Local energies of the spin-1 XX chain with a field along z

Each site n ∈ ℤ has a spin Sₙ of length 1 (ħ = 1), and

H = Σₙ [SˣₙSˣₙ₊₁ + SʸₙSʸₙ₊₁ − 1.5 Sᶻₙ].

Bound the ground-state energy per site, e, by Barta's inequality with Jastrow functions.

Bounds are rounded outwards (lower ones down, upper ones and ⟨H⟩ up), but a fraction's decimal after ≈ is rounded to the nearest. Gaps come from the printed bounds.

Turning S₁, S₃, … by π about z leaves no positive off-diagonal element. The ground state is then nonnegative, so for any ψ > 0, e is an average of the local energy Hψ/ψ per site over configurations, and at least its minimum. For spins of length s and z component m, put ψ = φ Π √binomial(2s, s + m). A step from m to m ± 1 then contributes s ∓ m in place of a square root. In patterns, +, 0 and − are m = 1, 0 and −1.

For φ = 1 the local energy is −1.5 on the repeated pattern +, −1 on 0, 1.5 on −, −1.75 on +0, −2 on +−, −11/6 on ++− and −1.875 on +0+−, and a search of all patterns finds nothing lower than −2.

For φ = Πₙ u^((Sᶻₙ)²), lowering Sᶻₙ and raising Sᶻₙ₊₁ multiplies φ by u^(−2Sᶻₙ + 2Sᶻₙ₊₁ + 2) (with the values before the move).

pattern | local energy | at u = 5/4
+ | −1.5 | −1.5000
0 | −u² | −1.5625
− | 1.5 | 1.5000
+0 | −1.75 | −1.7500
+− | −2u⁻² | −1.2800
++0 | −5/3 | −1.6667
+00 | −7/6 − (1/3)u² | −1.6875

Each piece of the local energy depends on at most two consecutive spins, so a configuration is a path through overlapping words, and the lowest is a cycle. The table shows a few, including the lowest from a search of them all, the pattern +0, so e ≥ −1.75. In units of 1/400, the pieces that depend on a word's last spin and on none later add up to −600 on ++, −400 on +0, 88 on +−, −1000 on 0+, −625 on 00, 200 on 0−, −1112 on −+, −400 on −0, 600 on −−. With V equal to 0 on +, −300 on 0, −412 on −, adding V(word without its first spin) − V(word without its last) brings each to −700 or more.

For φ = Πₙ u^(SᶻₙSᶻₙ₊₁), lowering Sᶻₙ and raising Sᶻₙ₊₁ multiplies φ by u^(−Sᶻₙ₋₁ + Sᶻₙ − Sᶻₙ₊₁ + Sᶻₙ₊₂ − 1).

pattern | local energy | at u = 6/7
+ | −1.5 | −1.5000
0 | −u⁻¹ | −1.1667
− | 1.5 | 1.5000
+0 | −0.75 − u | −1.6071
++0 | −5/3 | −1.6667
++− | −0.5 − (4/3)u | −1.6429
+++0 | −1.625 | −1.6250

With words of four spins, the search finds no cycle below the pattern ++0, so e ≥ −5/3 ≈ −1.6667.

For φ = Πₙ u^((Sᶻₙ)²) v^(SᶻₙSᶻₙ₊₁) w^(SᶻₙSᶻₙ₊₂), lowering Sᶻₙ and raising Sᶻₙ₊₁ multiplies φ by u^(−2Sᶻₙ + 2Sᶻₙ₊₁ + 2) v^(−Sᶻₙ₋₁ + Sᶻₙ − Sᶻₙ₊₁ + Sᶻₙ₊₂ − 1) w^(−Sᶻₙ₋₂ + Sᶻₙ₋₁ − Sᶻₙ₊₂ + Sᶻₙ₊₃).

pattern | local energy | at u = 14/15, v = 19/25, w = 15/16
+ | −1.5 | −1.5000
0 | −u²v⁻¹ | −1.1462
− | 1.5 | 1.5000
+0 | −0.75 − vw⁻² | −1.6147
++0 | −1 − (2/3)w | −1.6250
+++0 | −1.625 | −1.6250
+++00 | −0.9 − 0.4v⁻¹w − 0.2u²v⁻¹ | −1.6227
+++0+0 | −1 − (1/3)(w⁻¹ + vw⁻¹) | −1.6258

With words of six spins, the search finds no cycle below the pattern +++0+0, so e ≥ −1829/1125 ≈ −1.6258.

A matrix-product state of bond dimension 32 gives e ≤ −1.599. Each row below optimizes one factor for every product of z components of its type, but for the conserved total, whose factor affects only ⟨H⟩ and is tuned for that. The factors printed above were simplified, so a row of the same type can do better. A gap is the distance to −1.599 as a fraction of |e| ≈ 1.599.

products | factors | e ≥ | gap | some lowest patterns | ⟨H⟩ in ψ | time without ⟨H⟩
one site | 1 | −1.75 | 9.4% | +0, +− | −1.561 | 0.01 s
pairs, distance ≤ 1 | 2 | −5/3 | 4.2% | +0, ++0, ++− | −1.569 | 0.02 s
pairs, distance ≤ 2 | 3 | −1.62501 | 1.6% | ++0, +++0, +++00 | −1.581 | 0.03 s
pairs, distance ≤ 3 | 4 | −1.621 | 1.4% | ++0, ++++−, +++00 | −1.585 | 0.04 s
pairs, distance ≤ 4 | 5 | −1.61601 | 1.1% | ++0, ++++00, +++0+0 | not computed | 0.4 s
degree ≤ 4, distance ≤ 2 | 13 | −1.62501 | 1.6% | ++0, +++0, +++0+0 | −1.578 | 0.06 s
degree ≤ 4, distance ≤ 3 | 26 | −1.621 | 1.4% | ++++−, +++00, ++0+0 | −1.581 | 0.3 s

So local energies and that state give −1.61601 ≤ e ≤ −1.599. The lower bound comes from the optimized factors of the row “pairs, distance ≤ 4”, by a separate certificate that is not printed. For comparison, locally translation-invariant density matrices on five spins give e ≥ −1.621 (0.3 s), a gap of 0.022, which is 1.3 times wider than the 0.01701 of local energies.